A particle in a wavy disc with the harmonic 4

A hard wall follows (0.8ρ cos t, ρ sin t), with ρ = 1 + 0.05 cos 4t. Bound the lowest eigenvalue λ of the continuum −∇² inside.

Bounds, including those on the sums u and v, are rounded outwards (lower ones down, upper ones up). Percentages come from the printed bounds.

The area is 0.801π, so Faber–Krahn gives λ ≥ 7.219. In polar coordinates, these two sums solve −∇²ψ = k²ψ exactly, for k = 2.71 and 2.75:

u = J₀(2.71r) − 0.26 J₂(2.71r) cos 2θ + 0.91 J₄(2.71r) cos 4θ + 0.05 J₆(2.71r) cos 6θ
v = J₀(2.75r) − 0.25 J₂(2.75r) cos 2θ + 0.85 J₄(2.75r) cos 4θ + 0.24 J₆(2.75r) cos 6θ

Along the part of the wall that symmetry doesn't repeat, with each term rounded to four decimals and left out if that gives zero:

t | r, θ | u on the wall | v on the wall
0° | 0.840, 0.0° | 0.0683 − 0.1065 + 0.0488 + 0.0001 = 0.0107 | 0.0502 − 0.1039 + 0.0480 + 0.0007 = −0.0050
7.5° | 0.839, 9.3° | 0.0703 − 0.1007 + 0.0386 + 0.0001 = 0.0083 | 0.0522 − 0.0983 + 0.0379 + 0.0004 = −0.0078
15° | 0.835, 18.5° | 0.0753 − 0.0845 + 0.0131 = 0.0039 | 0.0571 − 0.0825 + 0.0129 − 0.0002 = −0.0127
22.5° | 0.832, 27.4° | 0.0797 − 0.0609 − 0.0158 − 0.0001 = 0.0029 | 0.0616 − 0.0594 − 0.0155 − 0.0006 = −0.0139
30° | 0.833, 35.8° | 0.0786 − 0.0333 − 0.0380 − 0.0001 = 0.0072 | 0.0605 − 0.0325 − 0.0374 − 0.0005 = −0.0099
37.5° | 0.841, 43.8° | 0.0663 − 0.0044 − 0.0489 = 0.0130 | 0.0481 − 0.0043 − 0.0481 − 0.0001 = −0.0044
45° | 0.860, 51.3° | 0.0387 + 0.0239 − 0.0479 + 0.0001 = 0.0148 | 0.0205 + 0.0233 − 0.0470 + 0.0005 = −0.0027
52.5° | 0.891, 58.5° | −0.0045 + 0.0510 − 0.0352 + 0.0002 = 0.0115 | −0.0228 + 0.0496 − 0.0346 + 0.0009 = −0.0069
60° | 0.930, 65.2° | −0.0585 + 0.0757 − 0.0110 + 0.0002 = 0.0064 | −0.0767 + 0.0736 − 0.0108 + 0.0010 = −0.0129
67.5° | 0.973, 71.7° | −0.1143 + 0.0966 + 0.0230 + 0.0001 = 0.0054 | −0.1320 + 0.0937 + 0.0225 + 0.0005 = −0.0153
75° | 1.013, 77.9° | −0.1616 + 0.1123 + 0.0605 − 0.0001 = 0.0111 | −0.1787 + 0.1087 + 0.0592 − 0.0005 = −0.0113
82.5° | 1.040, 84.0° | −0.1926 + 0.1218 + 0.0905 − 0.0003 = 0.0194 | −0.2091 + 0.1177 + 0.0885 − 0.0017 = −0.0046
90° | 1.050, 90.0° | −0.2033 + 0.1249 + 0.1021 − 0.0004 = 0.0233 | −0.2196 + 0.1207 + 0.0998 − 0.0022 = −0.0013

A fine grid with a bound on the second derivative proves u ≥ 0.0025 and v ≤ −0.0012 on the whole wall. As v(0) = 1, a nodal domain of v lies inside, so λ ≤ 2.75² = 7.5625. If u were negative somewhere inside, that nodal domain would have the level 2.71², and so by Faber–Krahn an area of at least 0.7874π. For r ≤ 0.15, |Jₘ(x)| ≤ (x/2)ᵐ/m! gives u ≥ J₀(0.4065) − 0.006 > 0. The remaining area 0.7785π is too small. So u is positive, and by Barta λ ≥ 2.71² = 7.3441. Linear programs for the coefficients, which must leave a margin for the gaps in the grid, give:

highest order | lower | upper | gap/upper | time
0 | 5.24 | 8.36 | 37% | 0.2 s
2 | 6.70 | 8.13 | 18% | 0.3 s
4 | 7.38 | 7.53 | 2.0% | 0.2 s
8 | 7.443 | 7.468 | 0.33% | 0.4 s
14 | 7.4529 | 7.4578 | 0.066% | 0.6 s
22 | 7.45498 | 7.45571 | 0.0098% | 0.9 s

The best lower bound, 7.45498, beats Faber–Krahn by 3.3%.